A Schur complement for the transverse-field Ising model on a triangular prism

The bonds ⟨ij⟩ are 1–2, 1–3, 1–4, 2–3, 2–5, 3–6, 4–5, 4–6, 5–6. With Pauli matrices, H = Σ J ZᵢZⱼ − Σ h Xᵢ. Enclose the lowest eigenvalue E₀ for
  (a) J = −1 on 1–4, 2–5, 3–6 and −3 elsewhere; h = 1
  (b) J = 1; h = 1
  (c) J = 2; h = 1

Bounds, including intermediate ones, are rounded outwards (lower ones down, upper ones up). Percentages come from the rounded numbers as printed.

(a) No off-diagonal element is positive, so by Perron–Frobenius some ground state is nonnegative and has every symmetry. Up to the site permutations (1 5 3 4 2 6) and (1 2)(4 5), and flipping all spins, the amplitudes (with their weights) are ψ₁ on ↑↑↑↑↑↑ (2), ψ₂ on ↓↑↑↑↑↑ (12), ψ₃ on ↓↓↑↑↑↑ (12), ψ₄ on ↓↑↑↓↑↑ (6), ψ₅ on ↓↑↑↑↓↑ (12), ψ₆ on ↓↓↓↑↑↑ (2), ψ₇ on ↓↓↑↓↑↑ (12), ψ₈ on ↓↓↑↑↑↓ (6). The weight w counts the configurations that share an amplitude. H is symmetric for the squared norm Σ wψ², and ⟨H⟩ = Σ wψ(Hψ)/Σ wψ². On the amplitudes, H acts as
  (Hψ)₁ = −21ψ₁ − 6ψ₂
  (Hψ)₂ = −ψ₁ − 7ψ₂ − 2ψ₃ − ψ₄ − 2ψ₅
  (Hψ)₃ = −2ψ₂ − 5ψ₃ − ψ₆ − 2ψ₇ − ψ₈
  (Hψ)₄ = −2ψ₂ + 3ψ₄ − 4ψ₇
  (Hψ)₅ = −2ψ₂ + 7ψ₅ − 2ψ₇ − 2ψ₈
  (Hψ)₆ = −6ψ₃ − 15ψ₆
  (Hψ)₇ = −2ψ₃ − 2ψ₄ − 2ψ₅ + 5ψ₇
  (Hψ)₈ = −2ψ₃ − 4ψ₅ + 9ψ₈

Single out ψ₁, which has the lowest diagonal entry. Call its index a, and write Hₐₖ for the coefficient of ψₖ in (Hψ)ₐ. The block Q of the other amplitudes has no positive off-diagonal element. So for any positive vector u, it exceeds the diagonal matrix of the ratios dₖ = (Qu)ₖ/uₖ by a sum of squares. Eliminating those amplitudes then proves H ≥ E, if E is below every dₖ and Σₖ HₐₖHₖₐ/(dₖ − E) ≤ Hₐₐ − E. With u = (1, …, 1) the ratios are −12, −11, −3, 1, −21, −1, 3, and E = −21.63 passes:
  6/(−12 + 21.63) ≤ 0.6231 ≤ −21 + 21.63 = 0.63.

With u = (3, 1, 1, 1, 1, 1, 1) the ratios are −26/3, −15, −7, −3, −21, −1, 3, and E = −21.47 passes:
  6/(−26/3 + 21.47) ≤ 0.4687 ≤ −21 + 21.47 = 0.47.

For an upper bound, ψ = (14, 1, 0, 0, 0, 0, 0, 0) has Hψ = (−300, −21, −2, −2, −2, 0, 0, 0) and ⟨H⟩ = (−8400 − 252)/(392 + 12) = −2163/101 ≤ −21.4158. Second-order perturbation theory, Hₐₐ − Σₖ HₐₖHₖₐ/(Hₖₖ − Hₐₐ), gives −21 − 3/7 ≈ −21.429, within the bounds.

Hence −21.47 ≤ E₀ ≤ −21.4158, a gap of 13% of the trial energy's depth below the best unsymmetrized configuration (at −21). Numerically (uncertified) E₀ ≈ −21.4306, so the lower bound has 73% of the slack.

(b) Now
  (Hψ)₁ = 9ψ₁ − 6ψ₂
  (Hψ)₂ = −ψ₁ + 3ψ₂ − 2ψ₃ − ψ₄ − 2ψ₅
  (Hψ)₃ = −2ψ₂ + ψ₃ − ψ₆ − 2ψ₇ − ψ₈
  (Hψ)₄ = −2ψ₂ + ψ₄ − 4ψ₇
  (Hψ)₅ = −2ψ₂ − 3ψ₅ − 2ψ₇ − 2ψ₈
  (Hψ)₆ = −6ψ₃ + 3ψ₆
  (Hψ)₇ = −2ψ₃ − 2ψ₄ − 2ψ₅ − ψ₇
  (Hψ)₈ = −2ψ₃ − 4ψ₅ − 5ψ₈

Single out ψ₈. With u = (1, …, 1) the ratios are 3, −3, −4, −5, −7, −3, −7, and E = −9.18 passes:
  2/(−4 + 9.18) + 8/(−7 + 9.18) ≤ 4.0559 ≤ −5 + 9.18 = 4.18.

With u = (2, 3, 3, 3, 7, 2, 4) the ratios are 0, −16/3, −13/3, −19/3, −5, −6, −15/2, and E = −8.11 passes:
  2/(−13/3 + 8.11) + 8/(−5 + 8.11) ≤ 3.1020 ≤ −5 + 8.11 = 3.11.

For an upper bound, ψ = (1, 3, 4, 3, 10, 2, 5, 16) has Hψ = (−9, −23, −30, −23, −78, −18, −39, −128) and ⟨H⟩ = (−18 − 828 − 1440 − 414 − 9360 − 72 − 2340 − 12288)/(2 + 108 + 192 + 54 + 1200 + 8 + 300 + 1536) = −669/85 ≤ −7.8705. Second-order perturbation theory gives −5 − 1/3 − 4 ≈ −9.333, provably too low.

Hence −8.11 ≤ E₀ ≤ −7.8705, a gap of 8.3% of the trial energy's depth below the best unsymmetrized configuration (at −5). Numerically E₀ ≈ −7.8742, so the lower bound has 98% of the slack.

(c) Now
  (Hψ)₁ = 18ψ₁ − 6ψ₂
  (Hψ)₂ = −ψ₁ + 6ψ₂ − 2ψ₃ − ψ₄ − 2ψ₅
  (Hψ)₃ = −2ψ₂ + 2ψ₃ − ψ₆ − 2ψ₇ − ψ₈
  (Hψ)₄ = −2ψ₂ + 2ψ₄ − 4ψ₇
  (Hψ)₅ = −2ψ₂ − 6ψ₅ − 2ψ₇ − 2ψ₈
  (Hψ)₆ = −6ψ₃ + 6ψ₆
  (Hψ)₇ = −2ψ₃ − 2ψ₄ − 2ψ₅ − 2ψ₇
  (Hψ)₈ = −2ψ₃ − 4ψ₅ − 10ψ₈

Single out ψ₈. With u = (1, …, 1) the ratios are 12, 0, −3, −4, −10, 0, −8, and E = −13.01 passes:
  2/(−3 + 13.01) + 8/(−10 + 13.01) ≤ 2.8577 ≤ −10 + 13.01 = 3.01.

With u = (1, 3, 4, 2, 15, 2, 5) the ratios are 0, −23/3, −5/2, −11, −106/15, −6, −52/5, and E = −11.88 passes:
  2/(−5/2 + 11.88) + 8/(−106/15 + 11.88) ≤ 1.8753 ≤ −10 + 11.88 = 1.88.

For an upper bound, ψ = (0, 2, 3, 1, 12, 1, 3, 29) has Hψ = (−12, −19, −34, −14, −140, −12, −38, −344) and ⟨H⟩ = (−456 − 1224 − 84 − 20160 − 24 − 1368 − 59856)/(48 + 108 + 6 + 1728 + 2 + 108 + 5046) ≤ −11.8041. Second-order perturbation theory gives −10 − 1/6 − 2 ≈ −12.167, provably too low.

Hence −11.88 ≤ E₀ ≤ −11.8041, a gap of 4.2% of the trial energy's depth below the best unsymmetrized configuration (at −10). Numerically E₀ ≈ −11.8100, so the lower bound has 92% of the slack.